Thermal magnetization of the spin-½ transverse-field Ising model on the CdSO₄ net with two types of bond at T = 5

The infinite CdSO₄ net has sites A and B in each cell (x,y,z). With a bare letter meaning cell 0, the bonds of type 1 are the translates of A–A(0,1,0), A–B and A–B(0,0,−1); those of type 2 are the translates of B–B(1,0,0). Each site has Pauli matrices X, Y, Z, and H is the sum of −XᵢXⱼ over bonds of type 1, (1/2) XᵢXⱼ over bonds of type 2 and −2 Zᵢ over sites. Bound ⟨Z₁⟩, where spin 1 is on A, in any equilibrium state at temperature T = 5 that has all of H's symmetries.

Bounds are rounded outwards (lower ones down, upper ones up), unless marked "about". Gaps come from the printed numbers.

In equilibrium no local operator a can lower the free energy, which gives the energy–entropy balance ⟨a†[H,a]⟩/T ≥ ⟨a†a⟩ ln(⟨a†a⟩/⟨aa†⟩). The right side is convex, and so at least its tangent (1 + t)⟨a†a⟩ − c⟨aa†⟩ whenever c ≥ eᵗ.

Number the nearby sites 2 = A(0,1,0), 3 = A(0,−1,0), 4 = B, 5 = B(0,0,−1), 6 = A(0,2,0), 7 = B(0,1,0), 8 = B(0,1,−1). Then [H, X₁] = −4iY₁ and [H, Z₁] = 2iY₁X₂ + 2iY₁X₃ + 2iY₁X₄ + 2iY₁X₅, and so on. Symmetry, with complex conjugation, reduces the averages needed below to m₁ = ⟨Z₁⟩, m₂ = ⟨X₁X₂⟩ and m₃ = ⟨X₁X₄⟩. Each inequality is scaled to whole numbers.

For a lower bound:
a = X₂ + iY₂ has ⟨a†a⟩ = 2 − 2m₁, ⟨aa†⟩ = 2 + 2m₁ and ⟨a†[H,a]⟩ = −8 + 8m₁ + 4m₂ + 4m₃, and with t = 0, c = 1 gives −2 + 7m₁ + m₂ + m₃ ≥ 0.
As no m exceeds 1 in size, m₁ ≥ 0.

For an upper bound:
a = X₂ − iY₂ has ⟨a†a⟩ = 2 + 2m₁, ⟨aa†⟩ = 2 − 2m₁ and ⟨a†[H,a]⟩ = 8 + 8m₁ + 4m₂ + 4m₃, and with t = 3/2, c = 9/2 gives 14 − 31m₁ + 2m₂ + 2m₃ ≥ 0.
As no m exceeds 1 in size, m₁ ≤ 18/31, about 0.581.

Imposing this for every a on k connected sites, at 12 equally spaced t up to ±1.375, with stationarity and positive density matrices on k + 1 sites, is a semidefinite program. Gaps are relative to the last interval's midpoint, 0.353.
k | shapes of k sites | unknown averages | m₁ ≥ | m₁ ≤ | gap | time
1 | 2 | 11 | 0.171 | 0.527 | 101% | 0.1 s
2 | 3 | 63 | 0.266 | 0.425 | 45% | 0.4 s
3 | 6 | 521 | 0.294 | 0.412 | 33% | 10 s

At k = 3, the range is [−0.963, 0.963] without the balance inequalities, [0.293, 0.809] with only the negative t, [0.233, 0.412] with only the positive t, and [0.291, 0.414] with four t up to ±1.125. Leaving out stationarity gives [0.282, 0.418]. At other temperatures, with the t spaced to suit, it is [0.095, 0.103] at T = 20, [0.177, 0.210] at T = 10, [0.400, 0.690] at T = 5/2 and [0.465, 0.903] at T = 5/4.